A sum of squares for a Heisenberg magnet on an infinite decorated chain of three sites per cell

Site i has spin sᵢ and spin vector Sᵢ (ħ = 1). H is the sum of h over all shifts of the site numbers by multiples of 3. Enclose the ground-state energy per cell, e₀, for
  (a) h = 4S₁·S₂ + 2S₁·S₄ + 3S₁·S₅ + 4S₂·S₃ + 3S₃·S₄ + 2S₃·S₅, with all spins 1/2
  (b) h = 2S₁·S₂ + S₁·S₄ + S₁·S₅ + 2S₂·S₃ + 2S₃·S₄ + 2S₃·S₅, with all spins 1/2

Bounds are rounded outwards (lower ones down, upper ones up). Percentages come from the rounded numbers as printed.

(a) The aim is to write the energy as a constant plus squares A†A, whose means cannot be negative. Write [i j] for 4Sᵢ·Sⱼ. For spins ½, [i j]² = 3 − 2[i j] and [i j][j k] + [j k][i j] = 2[i k]. H is unchanged by shifts. Average the ground state over them, and write ≃ between operators that then have equal means. Let K = 4h = 4[1 2] + 2[1 4] + 3[1 5] + 4[2 3] + 3[3 4] + 2[3 5], and take
  A₁ = 2[1 4] − 3[1 6] − [4 6] − 2[5 6]
    A₁² = 54 − 2[1 4] − 14[4 6] − 22[1 6] − 8[1 4][5 6] + 12[1 5] + 4[4 5] − 8[5 6] ≃ 54 − 2[1 4] − 14[1 3] − 22[1 6] − 8[1 4][5 6] + 12[1 5] + 4[1 2] − 8[2 3]
  A₂ = [2 3] + [2 4] + [2 5] − [4 5]
    A₂² = 12 − 2[2 3] + 2[3 4] + 2[3 5] − 2[2 3][4 5] − 4[2 4] − 4[2 5]
  A₃ = 10 + [1 4] + 3[1 5] + 3[4 5] + 2[5 6]
    A₃² = 169 + 36[1 4] + 48[1 5] + 48[4 5] + 32[5 6] + 4[1 4][5 6] + 12[1 6] + 12[4 6] ≃ 169 + 36[1 4] + 48[1 5] + 48[1 2] + 32[2 3] + 4[1 4][5 6] + 12[1 6] + 12[1 3]
  A₄ = 16 + 4[2 3] + 4[3 4] + 2[3 5] + [4 5]
    A₄² = 367 + 96[2 3] + 100[3 4] + 64[3 5] + 46[4 5] + 32[2 4] + 16[2 5] + 8[2 3][4 5] ≃ 367 + 96[2 3] + 100[3 4] + 64[3 5] + 46[1 2] + 32[2 4] + 16[2 5] + 8[2 3][4 5]
Let W = A₁² + 4A₂² + 2A₃² + A₄², and compare it with the energy term by term:
operator | coefficient in W | in 36K
[1 2] | 4 + 2·48 + 46 = 146 | 144
[1 4] | −2 + 2·36 = 70 | 72
[1 5] | 12 + 2·48 = 108 | 108
[2 3] | −8 + 4·(−2) + 2·32 + 96 = 144 | 144
[3 4] | 4·2 + 100 = 108 | 108
[3 5] | 4·2 + 64 = 72 | 72
[1 3] | −14 + 2·12 = 10 | 0
[1 6] | −22 + 2·12 = 2 | 0
[1 4][5 6] | −8 + 2·4 = 0 | 0
[2 3][4 5] | 4·(−2) + 8 = 0 | 0
[2 4] | 4·(−4) + 32 = 16 | 0
[2 5] | 4·(−4) + 16 = 0 | 0
1 | 54 + 4·12 + 2·169 + 367 = 807 | 0
So 36K ≃ W − 807 − 2[1 2] + 2[1 4] − 10[1 3] − 2[1 6] − 16[2 4]. As ⟨W⟩ ≥ 0 and each bracket is −3 or 1, 4e₀ ≥ (−807 − 2 − 6 − 10 − 2 − 16)/36 = −281/12 ≥ −23.4167.

For an upper bound, take the state, repeated every six sites, with
  S₄ + S₆ (spin 1) and S₅ + S₇ (spin 1) coupled to spin 0, with scalar product −2
  the singlet S₂·S₃ = −3/4
In a group of sites at its largest spin p, Sᵢ acts as sᵢ/p times the group's spin, and an inner bond gives sᵢsⱼ. A bond between separate factors of the state gives ⟨Sᵢᶻ⟩⟨Sⱼᶻ⟩. Two cells give e₀ ≤ [4·(−3/4) + 4·(−1/2) + 2·(−1/2) + 4·(−1/2) + 3·(−1/2)]/2 = −19/4 = −4.75.

Hence −5.8542 ≤ e₀ ≤ −4.75, a gap of 23% of the trial energy's depth below the spectrum's mean (at 0). A ring of 12 sites gives −5.024 (uncertified).

(b) Average as before. Let K = 4h = 2[1 2] + [1 4] + [1 5] + 2[2 3] + 2[3 4] + 2[3 5], and take
  A₁ = 1 − [1 6] − [3 6] − 2[4 6]
    A₁² = 19 − 4[1 6] − 4[3 6] − 12[4 6] + 2[1 3] + 4[1 4] + 4[3 4] ≃ 19 − 4[1 6] − 4[3 6] − 10[1 3] + 4[1 4] + 4[3 4]
  A₂ = 5 + [1 5] + [3 5] + 2[4 5] + [5 6]
    A₂² = 46 + 8[1 5] + 8[3 5] + 12[4 5] + 8[5 6] + 2[1 3] + 4[1 4] + 2[1 6] + 4[3 4] + 2[3 6] + 4[4 6] ≃ 46 + 8[1 5] + 8[3 5] + 12[1 2] + 8[2 3] + 6[1 3] + 4[1 4] + 2[1 6] + 4[3 4] + 2[3 6]
  A₃ = 4 + [2 3] + [3 4] + [3 5]
    A₃² = 25 + 6[2 3] + 6[3 4] + 6[3 5] + 2[2 4] + 2[2 5] + 2[4 5] ≃ 25 + 6[2 3] + 6[3 4] + 6[3 5] + 2[2 4] + 2[2 5] + 2[1 2]
  A₄ = 1 + [1 2] + [2 3] + 2[2 4] + 2[2 5] + [2 6]
    A₄² = 34 − 4[2 4] − 4[2 5] + 2[1 3] + 4[1 4] + 4[1 5] + 2[1 6] + 4[3 4] + 4[3 5] + 2[3 6] + 8[4 5] + 4[4 6] + 4[5 6] ≃ 34 − 4[2 4] − 4[2 5] + 6[1 3] + 4[1 4] + 4[1 5] + 2[1 6] + 4[3 4] + 4[3 5] + 2[3 6] + 8[1 2] + 4[2 3]
Let W = A₁² + A₂² + 2A₃² + A₄²:
operator | in W | in 12K
[1 2] | 12 + 2·2 + 8 = 24 | 24
[1 4] | 4 + 4 + 4 = 12 | 12
[1 5] | 8 + 4 = 12 | 12
[2 3] | 8 + 2·6 + 4 = 24 | 24
[3 4] | 4 + 4 + 2·6 + 4 = 24 | 24
[3 5] | 8 + 2·6 + 4 = 24 | 24
[1 6] | −4 + 2 + 2 = 0 | 0
[3 6] | −4 + 2 + 2 = 0 | 0
[1 3] | −10 + 6 + 6 = 2 | 0
[2 4] | 2·2 − 4 = 0 | 0
[2 5] | 2·2 − 4 = 0 | 0
1 | 19 + 46 + 2·25 + 34 = 149 | 0
So 12K ≃ W − 149 − 2[1 3]. Thus 4e₀ ≥ (−149 − 2)/12 = −151/12 ≥ −12.5834.

For an upper bound, take the state, repeated every six sites, with
  S₄ + S₆ (spin 1) and S₅ + S₇ (spin 1) coupled to spin 0, with scalar product −2
  the singlet S₂·S₃ = −3/4
Two cells give e₀ ≤ [2·(−3/4) + 2·(−1/2) − 1/2 + 2·(−1/2) + 2·(−1/2)]/2 = −5/2 = −2.5.

Hence −3.1459 ≤ e₀ ≤ −2.5, a gap of 26% of the trial energy's depth below the spectrum's mean (at 0). A ring of 12 sites gives −2.676.